# Decoupling the two spins with squares of Cholesky vectors: three empty orbitals and one lone pair of ZnF⁻

ZnF⁻. It lies along z. We keep 2 electrons in 4 localized RHF/def2-SVP orbitals, and freeze the other 38. Filled in the mean field: 1 = s(Zn). Empty: 2 = px(Zn), 3 = py(Zn), 4 = pz(Zn). The exchange integrals (pq|pq) listed below are rounded up, to keep the repulsion positive.

H = Σ h_pq E_pq + ½ Σ (pq|rs) (E_pq E_rs − δ_qr E_ps), where E_pq = a†_p↑ a_q↑ + a†_p↓ a_q↓. It is defined by these rounded integrals, in millihartree, with h_pq = h_qp and (pq|rs) = (qp|rs) = (rs|pq). Any others are zero.
h11 = −339, h22 = −98, h33 = −98, h44 = 129, h14 = 27
(11|11) = 285, (11|22) = 296, (11|33) = 296, (11|44) = 275, (22|22) = 360, (22|33) = 316, (22|44) = 313, (33|33) = 360, (33|44) = 313, (44|44) = 350
(12|12) = 61, (13|13) = 61, (14|14) = 43, (23|23) = 22, (24|24) = 26, (34|34) = 26
(11|14) = −27, (22|14) = 2, (33|14) = 2, (44|14) = 11
(12|24) = 13, (13|34) = 13

Proved bounds are rounded outwards, and the gaps between them come from the printed numbers. Means, estimates and other approximate numbers below are rounded one at a time, so a list of them can miss its exact total in the last digit, and one that shows as zero may just be small. The bounds and gains that are used to compare choices come from unrounded coefficients, so a proof with rounded ones can differ from them. Choices that are combined are tuned again together, so their gains do not simply add.

The aim is to bound the lowest energy E of 2 electrons from below. Every level has a state with one electron of each spin. One spin then has 4 states, against 16 for both together. So the plan is to pay for the repulsion between opposite spins with squares, and to solve what is left for each spin exactly.

## A trial state

H is small enough to diagonalize numerically, so we use the ground state and its energy to choose a short trial state, allowing up to seven configurations and 26 determinants in all. For an upper bound, mix these configurations, where |2000⟩ means a†_1↑ a†_1↓ acting on the vacuum, and so on:
φ1 = |2000⟩
φ2 = |0200⟩ + |0020⟩
φ3 = |0002⟩
The determinant |2000⟩ has the energy −2·339 + 285 = −393. By the Slater–Condon rules, the lower triangle of ⟨φi|H + 393|φj⟩ is
φ1: 0
φ2: 122, 1158
φ3: 43, 52, 1001
Take ψ = 20 φ1 − 2 φ2 − φ3. Then ⟨ψ|H + 393|ψ⟩ = −5639 and ⟨ψ|ψ⟩ = 409, so E ≤ −393 − 5639/409 ≤ −406.7.

## The repulsion between the spins

For one spin, let δn1 be the occupation of orbital 1 less its value in φ1, let T12 = a†_1 a_2 + a†_2 a_1, and so on, and let X_pq be δn_p for p = q and T_pq for p < q. Then
H = −285 + H↑ + H↓ + C, with C = Σ (pq|rs) X_pq↑ X_rs↓.
Here H↑ has all the terms that act only on up electrons, along with the mean field of the down electrons in φ1, and likewise H↓. Eliminate δn4, since the δn add up to zero, and factorize C by Cholesky's method, each time taking the largest remaining diagonal element among the T that excite φ1. With the vectors rounded, and their weights lowered to keep the rest positive,
C = 60 L1↑ L1↓ + 60 L2↑ L2↓ + 42 L3↑ L3↓ + C′
L1 = T12 + 0.21 T24
L2 = T13 + 0.21 T34
L3 = T14 − 0.88 δn1 − 0.21 δn2 − 0.21 δn3
Exact elimination shows that the matrix of C′ is positive too, so C′ is a sum of more such terms.

## The plain squares

The square (L↑ + L↓)² shows that L↑ L↓ ≥ −½ L↑² − ½ L↓². Using this for every term cancels the repulsion within each spin too, and leaves each spin the one-electron operator
F = −136.5 + 6 δn1 + 259.5 δn2 + 259.5 δn3 + 456.5 δn4 − 32 T14
Its lowest eigenvalue, rounded down and checked in exact arithmetic, gives Onsager's bound, E ≥ −285 − 2·138.8 = −562.6, which is about 155.9 below the upper bound. In φ1, each T_ia from a filled to an empty orbital has ⟨T_ia²⟩ = 1, so these squares have the mean Σ (ia|ia) = 61 + 61 + 43 = 165.

## Squares that nearly vanish

Let A be the anti-Hermitian partner of L, with a†_i a_a − a†_a a_i in place of each such T_ia, and no other terms. Then L + A annihilates φ1. For any w > 0 and any y,
w |L↑ + y A↑ + L↓/4w|² = ½ L↑ L↓ + w |L↑ + y A↑|² + L↓²/16w,
where |B|² = B†B, and the same square with the spins exchanged pays for the other half. The plain square has w = ¼ and y = 0. With y near 1, a larger w lowers φ1 less, but lowers the state that L excites more. Suppose that L has the weight K, and that the state excited by its first T lies Δ above φ1 in F. If nothing else mattered, the best values would be w = √(Δ² + K²)/4K and y = Δ/√(Δ² + K²), and would raise the bound by K + Δ − √(Δ² + K²).

That estimate takes each vector alone, and ignores all other states and terms. The last column is what each really adds to those above it, with every w and y tuned (computed, not proved).

| vector | K | Δ | estimated w | estimated gain | computed gain |
| --- | --- | --- | --- | --- | --- |
| L1 | 60 | 253.5 | 1.1 | 53.0 | 54.2 |
| L2 | 60 | 253.5 | 1.1 | 53.0 | 52.4 |
| L3 | 42 | 450.5 | 2.7 | 40.0 | 37.5 |

Treat L1, L2 and L3, and keep the plain squares for the rest. Each spin is then left with the matrix F − Σ K (w |L + y A|² + L²/16w − ½ L²). Rounding can spoil the best w and y, so for a proof we tune them three times, with different safety margins, and keep the best rounded set.
Tuning gives (w, y) = (0.81, 0.96) for L1, (w, y) = (0.81, 0.96) for L2 and (w, y) = (1.56, 1.03) for L3. With one spin's occupations written in a row, the diagonal elements of its matrix are then about
1000: −67, 0100: −66, 0010: −66, 0001: 25
Its lowest eigenvector has a weight of about 1.00 on the mean field, and its lowest eigenvalue is at least −66.8. So E ≥ −285 − 2·66.8 = −418.6.

The lower bound is at most 11.9 below the upper bound. Evaluating each nonnegative part in ψ shows where that slack lies.

| part | slack |
| --- | --- |
| the squares for L1 | 1.3 |
| the squares for L2 | 1.3 |
| the squares for L3 | 2.5 |
| the plain squares for the rest of C | 5.9 |
| each spin's matrix, above its lowest eigenvalue | 0.8 |
| rounding of the total and of the rows above | 0.1 |

We also tried measuring each X in the squares from a new centre, found by a numerical search. A proof with the new centres raises the bound by only about 0.4, so keep the simpler one.

## Result

So −418.6 ≤ E ≤ −406.7 is proved for this Hamiltonian. The window is 11.9 millihartree wide, against the 13.7 by which the upper bound lies below the mean-field determinant. Diagonalizing in floating point gives E ≈ −407.0, which isn't part of the proof.

# The same method for four empty orbitals and one lone pair of CaBe at 6.90 Å

CaBe, with its nuclei 6.90 Å apart along z. We keep 2 electrons in 5 localized RHF/def2-SVP orbitals, and freeze the other 22. Filled in the mean field: 1 = s(Ca). Empty: 2 = pz(Ca), 3 = px(Ca), 4 = py(Ca), 5 = px(Be). The exchange integrals (pq|pq) listed below are rounded up, to keep the repulsion positive.

H = Σ h_pq E_pq + ½ Σ (pq|rs) (E_pq E_rs − δ_qr E_ps), where E_pq = a†_p↑ a_q↑ + a†_p↓ a_q↓. It is defined by these rounded integrals, in millihartree, with h_pq = h_qp and (pq|rs) = (qp|rs) = (rs|pq). Any others are zero.
h11 = −409, h22 = −301, h33 = −302, h44 = −302, h55 = −60, h35 = −1
(11|11) = 214, (11|22) = 216, (11|33) = 218, (11|44) = 218, (11|55) = 76, (22|22) = 239, (22|33) = 212, (22|44) = 212, (22|55) = 81, (33|33) = 243, (33|44) = 213, (33|55) = 74, (44|44) = 243, (44|55) = 74, (55|55) = 365
(12|12) = 50, (13|13) = 50, (14|14) = 50, (23|23) = 15, (24|24) = 15, (34|34) = 16, (35|35) = 1
(33|35) = −1, (55|12) = 13

The aim is to bound the lowest energy E of 2 electrons from below. Every level has a state with one electron of each spin. One spin then has 5 states, against 25 for both together.

## A trial state

H is small enough to diagonalize numerically, so we use the ground state and its energy to choose a short trial state, allowing up to seven configurations and 26 determinants in all. For an upper bound, mix these configurations, where |20000⟩ means a†_1↑ a†_1↓ acting on the vacuum, and so on:
φ1 = |20000⟩
φ2 = |02000⟩
φ3 = |00200⟩
φ4 = |00020⟩
The determinant |20000⟩ has the energy −2·409 + 214 = −604. By the Slater–Condon rules, the lower triangle of ⟨φi|H + 604|φj⟩ is
φ1: 0
φ2: 50, 241
φ3: 50, 15, 243
φ4: 50, 15, 16, 243
Take ψ = 50 φ1 − 8 φ2 − 8 φ3 − 8 φ4. Then ⟨ψ|H + 604|ψ⟩ = −67584 and ⟨ψ|ψ⟩ = 2692, so E ≤ −604 − 67584/2692 ≤ −629.1.

## The repulsion between the spins

For one spin, let δn1 be the occupation of orbital 1 less its value in φ1, let T12 = a†_1 a_2 + a†_2 a_1, and so on, and let X_pq be δn_p for p = q and T_pq for p < q. Then
H = −214 + H↑ + H↓ + C, with C = Σ (pq|rs) X_pq↑ X_rs↓.
Eliminate δn5, since the δn add up to zero, and factorize C by Cholesky's method, each time taking the largest remaining diagonal element among the T that excite φ1. With the vectors rounded, and their weights lowered to keep the rest positive,
C = 49 L1↑ L1↓ + 49 L2↑ L2↓ + 49 L3↑ L3↓ + C′
L1 = T12 − 0.26 δn1 − 0.26 δn2 − 0.26 δn3 − 0.26 δn4
L2 = T13
L3 = T14
Exact elimination shows that the matrix of C′ is positive too, so C′ is a sum of more such terms.

## The plain squares

The square (L↑ + L↓)² shows that L↑ L↓ ≥ −½ L↑² − ½ L↓². Using this for every term cancels the repulsion within each spin too, and leaves each spin the one-electron operator
F = −270 − 163 δn1 − 28.5 δn2 − 28.5 δn3 − 28 δn4 − 91 δn5 − 0.5 T35
Its lowest eigenvalue, rounded down and checked in exact arithmetic, gives Onsager's bound, E ≥ −214 − 2·270 = −754, which is about 124.9 below the upper bound. In φ1, each T_ia from a filled to an empty orbital has ⟨T_ia²⟩ = 1, so these squares have the mean Σ (ia|ia) = 50 + 50 + 50 = 150.

## Squares that nearly vanish

The last column is what each really adds to those above it, with every w and y tuned (computed, not proved).

| vector | K | Δ | estimated w | estimated gain | computed gain |
| --- | --- | --- | --- | --- | --- |
| L1 | 49 | 134.5 | 0.7 | 40.4 | 40.4 |
| L2 | 49 | 134.5 | 0.7 | 40.4 | 37.6 |
| L3 | 49 | 135 | 0.7 | 40.4 | 34.1 |

Treat L1, L2 and L3, and keep the plain squares for the rest.
Tuning gives (w, y) = (0.54, 0.89) for L1, (w, y) = (0.54, 0.89) for L2 and (w, y) = (0.54, 0.89) for L3. With one spin's occupations written in a row, the diagonal elements of its matrix are then about
10000: −214, 01000: −211, 00100: −211, 00010: −211, 00001: −199
Its lowest eigenvector has a weight of about 1.00 on the mean field, and its lowest eigenvalue is at least −214.5. So E ≥ −214 − 2·214.5 = −643.

The lower bound is at most 13.9 below the upper bound.

| part | slack |
| --- | --- |
| the squares for L1 | 1.3 |
| the squares for L2 | 1.3 |
| the squares for L3 | 1.3 |
| the plain squares for the rest of C | 9.4 |
| each spin's matrix, above its lowest eigenvalue | 0.5 |
| rounding of the total and of the rows above | 0.1 |

We also tried measuring each X in the squares from a new centre, found by a numerical search. A proof with the new centres raises the bound by only about 0.6, so keep the simpler one.

## Result

So −643.0 ≤ E ≤ −629.1 is proved for this Hamiltonian. The window is 13.9 millihartree wide, against the 25.1 by which the upper bound lies below the mean-field determinant. Diagonalizing in floating point gives E ≈ −629.2, which isn't part of the proof.

# The same method for 4 electrons in 5 orbitals of vinylborane

Vinylborane (C₂H₅B, SMILES C=CB, with its heavy atoms numbered from the left). Bond lengths in Å: C1–C2 1.33; B–H7 1.17. We keep 4 electrons in 5 localized RHF/cc-pVDZ orbitals, and freeze the other 18. Filled in the mean field: 1 = σ(B–H7), 2 = π(C1–C2). Empty: 3 = p(B), 4 = π*(C1–C2), 5 = σ*(B–H7). The exchange integrals (pq|pq) listed below are rounded up, to keep the repulsion positive.

H = Σ h_pq E_pq + ½ Σ (pq|rs) (E_pq E_rs − δ_qr E_ps), where E_pq = a†_p↑ a_q↑ + a†_p↓ a_q↓. It is defined by these rounded integrals, in millihartree, with h_pq = h_qp and (pq|rs) = (qp|rs) = (rs|pq). Any others are zero.
h11 = −1647, h22 = −1257, h33 = −1101, h44 = −929, h55 = −815, h15 = 6, h23 = −31, h24 = 58, h34 = 60
(11|11) = 641, (11|22) = 222, (11|33) = 402, (11|44) = 210, (11|55) = 588, (22|22) = 426, (22|33) = 267, (22|44) = 450, (22|55) = 231, (33|33) = 467, (33|44) = 257, (33|55) = 418, (44|44) = 507, (44|55) = 220, (55|55) = 589
(12|12) = 2, (13|13) = 32, (14|14) = 1, (15|15) = 135, (23|23) = 30, (24|24) = 128, (25|25) = 2, (34|34) = 14, (35|35) = 30, (45|45) = 1
(11|15) = −52, (11|23) = 43, (11|24) = −23, (11|34) = 10, (22|15) = 24, (22|23) = −49, (22|24) = −13, (22|34) = 7, (33|15) = 72, (33|23) = 48, (33|24) = −44, (33|34) = 14, (44|15) = 22, (44|23) = −61, (44|24) = 4, (44|34) = 4, (55|15) = −42, (55|23) = 45, (55|24) = −31, (55|34) = 12
(12|13) = 7, (12|25) = 1, (12|35) = 6, (13|14) = 2, (13|25) = 5, (13|35) = 27, (13|45) = 1, (14|35) = 1, (15|23) = 11, (15|24) = −11, (15|34) = 3, (23|24) = −7, (23|34) = −1, (24|34) = −38, (25|35) = 6, (35|45) = 1

The aim is to bound the lowest energy E of 4 electrons from below. Every level has a state with two electrons of each spin. One spin then has 10 states, against 100 for both together.

## A trial state

H is small enough to diagonalize numerically, so we use the ground state and its energy to choose a short trial state, allowing up to seven configurations and 26 determinants in all. For an upper bound, mix these configurations, where |20↑↓0⟩ means a†_1↑ a†_1↓ a†_3↑ a†_4↓ acting on the vacuum, and so on:
φ1 = |22000⟩
φ2 = |20020⟩
φ3 = |02002⟩
φ4 = |20↑↓0⟩ − |20↓↑0⟩
φ5 = |20200⟩
φ6 = |02200⟩
φ7 = |00022⟩
The determinant |22000⟩ has the energy −2·1647 − 2·1257 + 641 + 426 + 4·222 − 2·2 = −3857. By the Slater–Condon rules, the lower triangle of ⟨φi|H + 3857|φj⟩ is
φ1: 0
φ2: 128, 691
φ3: 135, 0, 1648
φ4: −14, 164, 0, 1272
φ5: 30, 14, 0, 184, 1013
φ6: 32, 0, 30, 0, 2, 1042
φ7: 0, 135, 128, 0, 0, 0, 2343
Take ψ = 100 φ1 − 19 φ2 − 8 φ3 + 4 φ4 − 3 φ5 − 3 φ6 + φ7. Then ⟨ψ|H + 3857|ψ⟩ = −388137 and ⟨ψ|ψ⟩ = 10476, so E ≤ −3857 − 388137/10476 ≤ −3894.0.

## The repulsion between the spins

For one spin, let δn1 be the occupation of orbital 1 less its value in φ1, let T12 = a†_1 a_2 + a†_2 a_1, and so on, and let X_pq be δn_p for p = q and T_pq for p < q. Then
H = −1511 + H↑ + H↓ + C, with C = Σ (pq|rs) X_pq↑ X_rs↓.
Eliminate δn5, since the δn add up to zero, and factorize C by Cholesky's method, each time taking the largest remaining diagonal element among the T that excite φ1. Stop when that element is 2 millihartree or less. With the vectors rounded, and their weights lowered to keep the rest positive,
C = 134 L1↑ L1↓ + 125 L2↑ L2↓ + 31 L3↑ L3↓ + 28 L4↑ L4↓ + C′
L1 = T15 − 0.07 δn1 + 0.49 δn2 + 0.84 δn3 + 0.47 δn4 + 0.08 T23 − 0.08 T24 + 0.02 T34
L2 = T24 + 0.06 δn1 + 0.18 δn2 − 0.03 δn3 + 0.31 δn4 − 0.05 T23 − 0.3 T34
L3 = T13 + 0.22 T12 + 0.06 T14 + 0.16 T25 + 0.84 T35 + 0.03 T45
L4 = T23 − 0.03 δn1 − 3.4 δn2 − 0.21 δn3 − 3.78 δn4 + 0.01 T15 − 0.11 T34
Exact elimination shows that the matrix of C′ is positive too, so C′ is a sum of more such terms.

## The plain squares

The square (L↑ + L↓)² shows that L↑ L↓ ≥ −½ L↑² − ½ L↓². Using this for every term cancels the repulsion within each spin too, and leaves each spin the one-electron operator
F = −1337 − 326.5 δn1 − 255 δn2 − 49.5 δn3 + 65.5 δn4 + 444.5 δn5 − 17 T15 − 30 T23 − 9 T24 + 87 T34
Its lowest eigenvalue, rounded down and checked in exact arithmetic, gives Onsager's bound, E ≥ −1511 − 2·1341.8 = −4194.6, which is about 300.6 below the upper bound. In φ1, each T_ia from a filled to an empty orbital has ⟨T_ia²⟩ = 1, so these squares have the mean Σ (ia|ia) = 32 + 1 + 135 + 30 + 128 + 2 = 328.

## Squares that nearly vanish

The last column is what each really adds to those above it, with every w and y tuned (computed, not proved).

| vector | K | Δ | estimated w | estimated gain | computed gain |
| --- | --- | --- | --- | --- | --- |
| L1 | 134 | 771 | 1.5 | 122.4 | 116.7 |
| L2 | 125 | 320.5 | 0.7 | 101.5 | 64.5 |
| L3 | 31 | 277 | 2.2 | 29.3 | 23.2 |
| L4 | 28 | 205.5 | 1.9 | 26.1 | 48.9 |

Treat L1, L2, L3 and L4, and keep the plain squares for the rest.
Tuning gives (w, y) = (0.91, 0.97) for L1, (w, y) = (0.44, 0.78) for L2, (w, y) = (0.94, 1.02) for L3 and (w, y) = (0.33, 1.24) for L4. With one spin's occupations written in a row, the lowest diagonal elements of its matrix are then about
11000: −1214, 10100: −1141, 01100: −1189, 10010: −1080, 01010: −965, 00110: −1080, 01001: −943, 00101: −943
Its lowest eigenvector has a weight of about 0.15 on the mean field, and its lowest eigenvalue is at least −1215.6. So E ≥ −1511 − 2·1215.6 = −3942.2.

The lower bound is at most 48.2 below the upper bound.

| part | slack |
| --- | --- |
| the squares for L1 | 4.0 |
| the squares for L2 | 7.9 |
| the squares for L3 | 3.3 |
| the squares for L4 | 11.2 |
| the plain squares for the rest of C | 9.1 |
| each spin's matrix, above its lowest eigenvalue | 12.7 |

## Recentring

Each spin can now move away from the mean field without paying for the repulsion between the two spins' displacements. To make it pay, measure each X from a new centre x. Then
C = Σ (pq|rs) [(X↑ − x)_pq (X↓ − x)_rs + x_pq (X↑ + X↓ − x)_rs].
Treat the first term as before, with the same A, and give each spin its own linear term and half of the constant. The best centres are the means of the X in the lowest state, or mixture of states, that results.

In the present eigenvector, the largest means are about −0.84 for δn2, 0.58 for T23 and −0.79 for T34. A numerical search leads to the centres −0.02 for δn1, −0.11 for δn2, 0.06 for δn3, 0.06 for δn4, 0.01 for δn5, −0.01 for T15, 0.03 for T23, −0.02 for T24 and −0.12 for T34.
Tuning gives (w, y) = (0.99, 0.96) for L1, (w, y) = (0.48, 0.86) for L2, (w, y) = (0.91, 0.98) for L3 and (w, y) = (0.35, 0.91) for L4. With one spin's occupations written in a row, the lowest diagonal elements of its matrix are then about
11000: −1211, 10100: −1096, 01100: −1177, 10010: −1113, 01010: −1002, 00110: −1092, 01001: −972, 00101: −924
Its lowest eigenvector has a weight of about 1.00 on the mean field, and its lowest eigenvalue is at least −1211.9. So E ≥ −1511 − 2·1211.9 = −3934.8.

The lower bound is at most 40.8 below the upper bound.

| part | slack |
| --- | --- |
| the squares for L1 | 3.3 |
| the squares for L2 | 4.6 |
| the squares for L3 | 3.4 |
| the squares for L4 | 11.6 |
| the plain squares for the rest of C | 9.2 |
| each spin's matrix, above its lowest eigenvalue | 8.7 |

## Result

So −3934.8 ≤ E ≤ −3894.0 is proved for this Hamiltonian. The window is 40.8 millihartree wide, against the 37 by which the upper bound lies below the mean-field determinant. Diagonalizing in floating point gives E ≈ −3894.9, which isn't part of the proof.

# The same method for 8 electrons in 6 orbitals of carbamic acid

Carbamic acid (CH₃NO₂, SMILES NC(=O)O, with its heavy atoms numbered from the left). It lies in the xy plane. Bond lengths in Å: C–O3 1.20; N–H6 1.00. We keep 8 electrons in 6 localized RHF/6-31G orbitals, and freeze the other 24. Filled in the mean field: 1 = σ(N–H6), 2 = πz(C–O3), 3 = p(O3), 4 = pz(N). Empty: 5 = πz*(C–O3), 6 = σ*(N–H6). The exchange integrals (pq|pq) listed below are rounded up, to keep the repulsion positive.

H = Σ h_pq E_pq + ½ Σ (pq|rs) (E_pq E_rs − δ_qr E_ps), where E_pq = a†_p↑ a_q↑ + a†_p↓ a_q↓. It is defined by these rounded integrals, in millihartree, with h_pq = h_qp and (pq|rs) = (qp|rs) = (rs|pq). Any others are zero.
h11 = −3592, h22 = −3313, h33 = −3349, h44 = −3127, h55 = −2717, h66 = −2443, h13 = −9, h16 = −345, h24 = −17, h25 = 213, h36 = 5, h45 = 68
(11|11) = 769, (11|22) = 233, (11|33) = 227, (11|44) = 540, (11|55) = 308, (11|66) = 683, (22|22) = 623, (22|33) = 604, (22|44) = 263, (22|55) = 480, (22|66) = 221, (33|33) = 726, (33|44) = 244, (33|55) = 438, (33|66) = 217, (44|44) = 604, (44|55) = 365, (44|66) = 487, (55|55) = 527, (55|66) = 286, (66|66) = 673
(12|12) = 1, (13|13) = 1, (14|14) = 48, (15|15) = 9, (16|16) = 169, (23|23) = 30, (24|24) = 10, (25|25) = 128, (26|26) = 1, (34|34) = 2, (35|35) = 10, (36|36) = 1, (45|45) = 60, (46|46) = 22, (56|56) = 5
(11|13) = 8, (11|16) = 58, (11|24) = −6, (11|25) = 34, (11|36) = 6, (11|45) = −98, (22|13) = 3, (22|16) = 17, (22|24) = −13, (22|25) = −111, (22|36) = −5, (22|45) = 64, (33|13) = 4, (33|16) = 12, (33|24) = −21, (33|25) = −139, (33|36) = −7, (33|45) = 54, (44|13) = 5, (44|16) = 127, (44|24) = 1, (44|25) = 53, (44|36) = 2, (44|45) = −95, (55|13) = 2, (55|16) = 51, (55|24) = 18, (55|25) = 31, (55|36) = −3, (55|45) = 51, (66|13) = 5, (66|16) = 3, (66|24) = −5, (66|25) = 30, (66|36) = 5, (66|45) = −85
(12|14) = −3, (12|15) = 2, (12|46) = −2, (12|56) = 1, (13|16) = 3, (13|25) = −1, (13|45) = −1, (14|15) = −19, (14|23) = −1, (14|26) = −2, (14|34) = 3, (14|35) = −1, (14|46) = 26, (14|56) = −12, (15|26) = 1, (15|34) = −1, (15|46) = −11, (15|56) = 5, (16|24) = −2, (16|25) = 14, (16|36) = 1, (16|45) = −37, (23|34) = −3, (23|35) = −14, (24|25) = 30, (24|45) = 10, (25|36) = 2, (25|45) = 1, (26|46) = −1, (26|56) = 1, (34|35) = 2, (34|46) = 2, (34|56) = −1, (35|46) = −1, (36|45) = −2, (46|56) = −9

The aim is to bound the lowest energy E of 8 electrons from below. Every level has a state with four electrons of each spin. One spin then has 15 states, against 225 for both together.

## A trial state

H is small enough to diagonalize numerically, so we use the ground state and its energy to choose a short trial state, allowing up to seven configurations and 26 determinants in all. For an upper bound, mix these configurations, where |2↑22↓0⟩ means a†_1↑ a†_1↓ a†_2↑ a†_3↑ a†_3↓ a†_4↑ a†_4↓ a†_5↓ acting on the vacuum, and so on:
φ1 = |222200⟩
φ2 = |202220⟩
φ3 = |022202⟩
φ4 = |222020⟩
φ5 = |↑22↑↓↓⟩ − 2|↑22↓↑↓⟩ + |↑22↓↓↑⟩ + |↓22↑↑↓⟩ − 2|↓22↑↓↑⟩ + |↓22↓↑↑⟩
φ6 = |2↑22↓0⟩ − |2↓22↑0⟩
φ7 = |↑↑22↓↓⟩ − |↑↓22↑↓⟩ − |↓↑22↓↑⟩ + |↓↓22↑↑⟩
The determinant |222200⟩ has the energy −2·3592 − 2·3313 − 2·3349 − 2·3127 + 769 + 623 + 726 + 604 + 4·233 + 4·227 + 4·540 + 4·604 + 4·263 + 4·244 − 2·1 − 2·1 − 2·48 − 2·30 − 2·10 − 2·2 = −15780. By the Slater–Condon rules, the lower triangle of ⟨φi|H + 15780|φj⟩ is
φ1: 0
φ2: 128, 1064
φ3: 169, 0, 1954
φ4: 60, 10, 0, 1285
φ5: −222, 0, −150, −150, 18636
φ6: 0, 284, 0, −20, 12, 1130
φ7: 54, 54, 54, 0, 360, 122, 6660
Take ψ = 100 φ1 − 12 φ2 − 8 φ3 − 4 φ4 + φ5 + 3 φ6 − φ7. Then ⟨ψ|H + 15780|ψ⟩ = −361130 and ⟨ψ|ψ⟩ = 10258, so E ≤ −15780 − 361130/10258 ≤ −15815.2.

## The repulsion between the spins

For one spin, let δn1 be the occupation of orbital 1 less its value in φ1, let T12 = a†_1 a_2 + a†_2 a_1, and so on, and let X_pq be δn_p for p = q and T_pq for p < q. Then
H = −6944 + H↑ + H↓ + C, with C = Σ (pq|rs) X_pq↑ X_rs↓.
Eliminate δn6, since the δn add up to zero, and factorize C by Cholesky's method, each time taking the largest remaining diagonal element among the T that excite φ1. Stop when that element is 2 millihartree or less. With the vectors rounded, and their weights lowered to keep the rest positive,
C = 167 L1↑ L1↓ + 125 L2↑ L2↓ + 51 L3↑ L3↓ + 21 L4↑ L4↓ + 9 L5↑ L5↓ + 3 L6↑ L6↓ + C′
L1 = T16 + 0.33 δn1 + 0.08 δn2 + 0.05 δn3 + 0.73 δn4 + 0.28 δn5 + 0.02 T13 − 0.01 T24 + 0.08 T25 + 0.01 T36 − 0.22 T45
L2 = T25 − 1.12 δn2 − 1.34 δn3 + 0.1 δn4 − 0.02 δn5 − 0.01 T13 + 0.01 T16 + 0.24 T24 + 0.01 T36 + 0.03 T45
L3 = T45 − 0.02 δn1 + 3.01 δn2 + 2.82 δn3 + 0.32 δn4 + 2.83 δn5 − 0.01 T16 + 0.17 T24 − 0.03 T36
L4 = T46 − 0.09 T12 + 1.18 T14 − 0.5 T15 − 0.05 T26 + 0.09 T34 − 0.05 T35 − 0.41 T56
L5 = T35 − 0.01 T12 + 0.02 T14 − 0.05 T15 − 1.41 T23 − 0.01 T26 + 0.21 T34 + 0.01 T46 − 0.04 T56
L6 = T15 + 0.28 T12 − 1.77 T14 − 0.17 T23 + 0.13 T26 + 0.01 T34 − 0.02 T35 − 0.13 T46 + 0.18 T56
Exact elimination shows that the matrix of C′ is positive too, so C′ is a sum of more such terms.

## The plain squares

The square (L↑ + L↓)² shows that L↑ L↓ ≥ −½ L↑² − ½ L↓². Using this for every term cancels the repulsion within each spin too, and leaves each spin the one-electron operator
F = −4618 − 552.5 δn1 − 263.5 δn2 − 132 δn3 − 198 δn4 + 95.5 δn5 + 337.5 δn6 + 23 T13 + 37 T16 − 86 T24 − 72.5 T25 − 4.5 T36 − 62 T45
Its lowest eigenvalue, rounded down and checked in exact arithmetic, gives Onsager's bound, E ≥ −6944 − 2·4640.5 = −16225, which is about 409.8 below the upper bound. In φ1, each T_ia from a filled to an empty orbital has ⟨T_ia²⟩ = 1, so these squares have the mean Σ (ia|ia) = 9 + 169 + 128 + 1 + 10 + 1 + 60 + 22 = 400.

## Squares that nearly vanish

The last column is what each really adds to those above it, with every w and y tuned (computed, not proved).

| vector | K | Δ | estimated w | estimated gain | computed gain |
| --- | --- | --- | --- | --- | --- |
| L1 | 167 | 890 | 1.4 | 151.5 | 153.1 |
| L2 | 125 | 359 | 0.8 | 103.9 | 91.5 |
| L3 | 51 | 293.5 | 1.5 | 46.6 | 56.4 |
| L4 | 21 | 535.5 | 6.4 | 20.6 | 21.8 |
| L5 | 9 | 227.5 | 6.3 | 8.8 | 7.9 |
| L6 | 3 | 648 | 54.0 | 3.0 | 2.4 |

Treat L1, L2, L3, L4, L5 and L6, and keep the plain squares for the rest.
Tuning gives (w, y) = (0.75, 0.95) for L1, (w, y) = (0.43, 0.95) for L2, (w, y) = (0.35, 1) for L3, (w, y) = (0.9, 1.07) for L4, (w, y) = (0.69, 1.16) for L5 and (w, y) = (0.54, 1.15) for L6. With one spin's occupations written in a row, the lowest diagonal elements of its matrix are then about
111100: −4468, 111010: −4368, 110110: −4364, 101110: −4364, 111001: −4151, 110101: −4116, 011101: −4090, 101011: −4079
Its lowest eigenvector has a weight of about 0.50 on the mean field, and its lowest eigenvalue is at least −4474.2. So E ≥ −6944 − 2·4474.2 = −15892.4.

The lower bound is at most 77.2 below the upper bound.

| part | slack |
| --- | --- |
| the squares for L1 | 8.4 |
| the squares for L2 | 19.1 |
| the squares for L3 | 15.5 |
| the squares for L4 | 3.9 |
| the squares for L5 | 2.3 |
| the squares for L6 | 0.9 |
| the plain squares for the rest of C | 10.6 |
| each spin's matrix, above its lowest eigenvalue | 16.5 |

## Recentring

Each spin can now move away from the mean field without paying for the repulsion between the two spins' displacements. To make it pay, measure each X from a new centre x.

In the present eigenvector, the largest means are about 0.48 for δn5, −0.53 for T25 and 0.82 for T45. A numerical search leads to the centres −0.01 for δn1, −0.05 for δn2, −0.05 for δn4, 0.1 for δn5, 0.01 for δn6, 0.1 for T24, 0.01 for T25, 0.03 for T36 and 0.02 for T45.
Tuning gives (w, y) = (0.84, 0.93) for L1, (w, y) = (0.5, 0.91) for L2, (w, y) = (0.4, 0.92) for L3, (w, y) = (1.17, 1.05) for L4, (w, y) = (0.71, 1.01) for L5 and (w, y) = (0.62, 1.04) for L6. With one spin's occupations written in a row, the lowest diagonal elements of its matrix are then about
111100: −4466, 111010: −4349, 110110: −4343, 101110: −4373, 111001: −4188, 110101: −4153, 011101: −4139, 101011: −4123
Its lowest eigenvector has a weight of about 0.98 on the mean field, and its lowest eigenvalue is at least −4466.6. So E ≥ −6944 − 2·4466.6 = −15877.2.

The lower bound is at most 62.0 below the upper bound.

| part | slack |
| --- | --- |
| the squares for L1 | 7.0 |
| the squares for L2 | 14.5 |
| the squares for L3 | 16.0 |
| the squares for L4 | 3.1 |
| the squares for L5 | 2.1 |
| the squares for L6 | 0.7 |
| the plain squares for the rest of C | 10.9 |
| each spin's matrix, above its lowest eigenvalue | 7.7 |

## Result

So −15877.2 ≤ E ≤ −15815.2 is proved for this Hamiltonian. The window is 62.0 millihartree wide, against the 35.2 by which the upper bound lies below the mean-field determinant. Diagonalizing in floating point gives E ≈ −15816.4, which isn't part of the proof.